5 particles with the Riesz repulsion 1/r⁹ in a periodic 3D cell

5 identical classical particles lie in a periodic cell of volume 5, which is a 1 : 1 : 2 box. They and their images interact by v(r) = 1/r⁹. Enclose e₀, the least value of the energy per particle e.

Bounds, including those on the frustration, are rounded outwards (lower ones down, upper ones up). Gaps come from the printed bounds.

The edges are 1.357, 1.357, 2.714, and the wave exp(2πik·x) with indices (n₁ n₂ n₃) has k² = q/7.368, where q = 4n₁² + 4n₂² + n₃². Take Ewald's split v = s + w with s = ∫ exp(−τr²) τ^(7/2) dτ/Γ(9/2) over τ > π, and let a hat denote the Fourier transform. Then e = b + ½ Σ s(r) + ½ Σ m ŵ(k). The first sum is over a particle's partners and images, averaged over particles, and the second over k ≠ 0, with m = |Σ exp(2πik·x)|²/25. The constant is b = [ŵ(0) − w(0)]/2 = 0.8246. Both sums are nonnegative, and a particle's own images give 0.0306, so e₀ ≥ 0.85.

A Bravais lattice fits if its reciprocal basis has integer indices with determinant ±5. The best found are:
basis | q | first three r (partners) | ½ Σ s | ½ Σ m ŵ | e, at most
(1 0 2) (0 1 2) (1 1 −1) | 8, 8, 9 | 0.94 (2), 1.119 (4), 1.152 (2) | 1.974 | 0.270 | 3.069
(1 0 1) (0 1 2) (1 1 −2) | 5, 8, 12 | 0.814 (2), 1.016 (2), 1.244 (2) | 6.44 | 0.45 | 7.72
(1 0 0) (0 1 2) (0 1 −3) | 4, 8, 13 | 0.768 (2), 0.979 (2), 1.119 (2) | 11.2 | 0.6 | 12.7
(1 0 1) (0 1 1) (1 1 −3) | 5, 5, 17 | 0.665 (2), 1.244 (4), 1.33 (2) | 38.5 | 0.7 | 40.1
The best of 304 numerical descents is lower by 0.020. Its fractional coordinates are about (0 0 0), (0 0.5 0.35), (0 0.5 0.72), (0.5 0 0.53), (0.5 0.5 0.07). A particle's nearest partners average 1.6 at 0.98, 2 at 1.01–1.02, 3.2 at 1.09, 1.6 at 1.16 and 4 at 1.36, and its verified energy gives e₀ ≤ 3.049.

Following Delsarte and Yudin, move a function g(x) = Σ g_k cos(2πk·x)/5 from the first sum to the second. Both stay nonnegative if g lies below s summed over images and g_k ≥ −ŵ(k), and the bound rises by [g₀ − g(0)]/2. Linear programs find g, and Taylor bounds on boxes prove the inequality. Gaps are relative to the 2.22 between b and the upper bound. Unused waves have g_k = 0, so their ½ Σ m ŵ is dropped, which is listed for the best trial on the same scale. The relaxed (dual) optimum can give an unused wave an impossible m ≤ −0.002, and the first with k² < 5.5 is named.
q up to | waves | lower bound | gap | dropped | violated | seconds
1 | 2 | 1.28 | 80% | 14% | m(0 0 2) = −0.50 | 0.2
5 | 16 | 2.185 | 39% | 9.3% | m(0 0 4) = −0.10 | 0.3
9 | 38 | 2.406 | 29% | 0.98% | m(0 0 4) = −0.070 | 0.09
17 | 76 | 2.511 | 24% | under 0.1% | m(2 1 1) = −0.023 | 0.3
25 | 150 | 2.553 | 22% | under 0.1% | m(3 0 0) = −0.11 | 0.3
36 | 232 | 2.553 | 22% | under 0.1% | – | 0.3
So 2.553 ≤ e₀ ≤ 3.049.

Some waves of the best certificate, with m averaged over those related by symmetry (uncertified; 0 means zero within the solvers' tolerance):
indices | number | q | k | ŵ | ŵ + g_k | m, relaxed | m, trial
(0 0 1) | 2 | 1 | 0.368 | 2.71 | 11.6 | 0 | 0.0014
(0 0 2) | 2 | 4 | 0.737 | 0.531 | 2.48 | 0 | 0.078
(1 0 0) | 4 | 4 | 0.737 | 0.531 | 2.31 | 0 | 0.040
(1 0 1) | 8 | 5 | 0.824 | 0.317 | 1.23 | 0 | 0.0097
(1 0 2) | 8 | 8 | 1.042 | 0.0707 | 0 | 0.41 | 0.26
(1 1 0) | 4 | 8 | 1.042 | 0.0707 | 0 | 0.25 | 0.040
(0 0 3) | 2 | 9 | 1.105 | 0.0433 | 0 | 0.094 | 0.24
(1 1 1) | 8 | 9 | 1.105 | 0.0433 | 0 | 0.48 | 0.55
(1 1 2) | 8 | 12 | 1.276 | 0.0102 | 0.0036 | 0 | 0.20
Over all waves, and from unrounded values, the trial's ½ Σ (ŵ + g_k) m is 93% of the gap, with 39% from (0 0 2), and its pairs' s − g is the rest.

The infinite fcc crystal has e = 2.208. This cell provably frustrates it, by between 0.34 and 0.85 per particle.